Two fermions and an impurity in a one-dimensional trap

Two identical fermions A of mass 2 and an atom B of mass 1 move on a continuous line, each in a harmonic trap with ħ = ω = 1. Pairs repel by gδ(x − x′), with g(AB) = 5. E is the third level of even parity of the internal motion, without the centre of mass's ½.

Bounds are rounded outwards (lower ones down, upper ones up). Gaps come from the printed numbers.

In mass-scaled coordinates this is a plane oscillator, where a pair of reduced mass μ makes a δ line of strength γ = g√μ: 5√(2/3) = 4.0825 for AB. Each ordering fills a wedge of angle φ, with cos²φ = 1 × (2/3)/2² = 1/6 (65.905°) for AAB and cos²φ = (2/3) × (2/3)/1² = 4/9 (48.190°) for ABA. Free levels are 3, 5, 5, 7, 7, 7, 9, 9, …, and hard cores on all three pairs give 1 + 360°/65.905° in AAB, so 5 ≤ E ≤ 6.463.

In the free states with (3, 1) and (1, 3) quanta along and across AA, √π V = 2 × 4.0825 × [[0.3453, −0.0791], [−0.0791, 0.5768]] ≈ [[2.819, −0.646], [−0.646, 4.710]], with eigenvalues 2.619 and 4.910, so first order estimates 5 + 4.910/√π = 7.770, beyond even the hard-core value.

Weinstein weakens each line by letting it act on only n Hermite modes. With G their free resolvent, each negative eigenvalue of 1/γ + G(ε) is a level lifted above ε. Take ε = 5.34 and the mode exp(−x²/2), which leaves 4.84 for the motion across. On one line G = Γ(−2.17)/2Γ(−1.67) = −0.54207. Between lines √π G = Σⱼ C(2j, j) 4⁻ʲ cos²ʲφ/(2j + 1 − ε):
AB and the other AB: −1/4.34 − (2/9)/2.34 − (2/27)/0.34 + (20/729)/1.66 + (70/6561)/3.66 + …, so the whole series gives G = −0.29491.
On the normalized difference of the AB modes, 1/γ + G = 0.24495 − 0.54207 + 0.29491 ≈ −0.0022. Of three free levels under 5.34, two can stay, so E ≥ 5.34. At 5.39, 0.067 lifts zero of three, too few.

Rayleigh–Ritz with polynomials in each wedge's polar coordinates gives upper bounds. Gaps are relative to the shift from 5, about 1.15.
n | trial functions | lower | upper | gap | time
1 | hard cores | 5.34 | 6.47 | 98% | 40 ms
2 | hard cores | 5.88 | 6.47 | 51% | 50 ms
4 | 36 | 6.1540 | 6.1626 | 0.75% | 60 ms
8 | 78 | 6.1540576 | 6.1540604 | 0.00024% | 80 ms
16 | 170 | 6.15405769 | 6.15405771 | 1.7×10⁻⁶% | 0.14 s
So 6.15405769 ≤ E ≤ 6.15405771.

The same methods enclose the other low levels of this symmetry.
level | free | bounds (lower at n = 8) | all cores hard
lowest | 3 | [3.559721, 3.559725] | 1 + 180°/65.905° ≈ 3.731 in AAB
second | 5 | [5.531298, 5.531309] | 3 + 180°/65.905° ≈ 5.731 in AAB
fourth | 7 | [7.508339, 7.508373] | 5 + 180°/65.905° ≈ 7.731 in AAB
fifth | 7 | [7.713959, 7.713960] | 3 + 360°/65.905° ≈ 8.462 in AAB
sixth | 7 | [8.137194, 8.137195] | 1 + 360°/48.190° ≈ 8.470 in ABA

Scaling all couplings:
g(AB) | lower at n = 16 | upper
0.5 | 5.2537225 | 5.2537226
2.5 | 5.8740529 | 5.8740530
10 | 6.3147464 | 6.3147465
50 | 6.4349881 | 6.4349882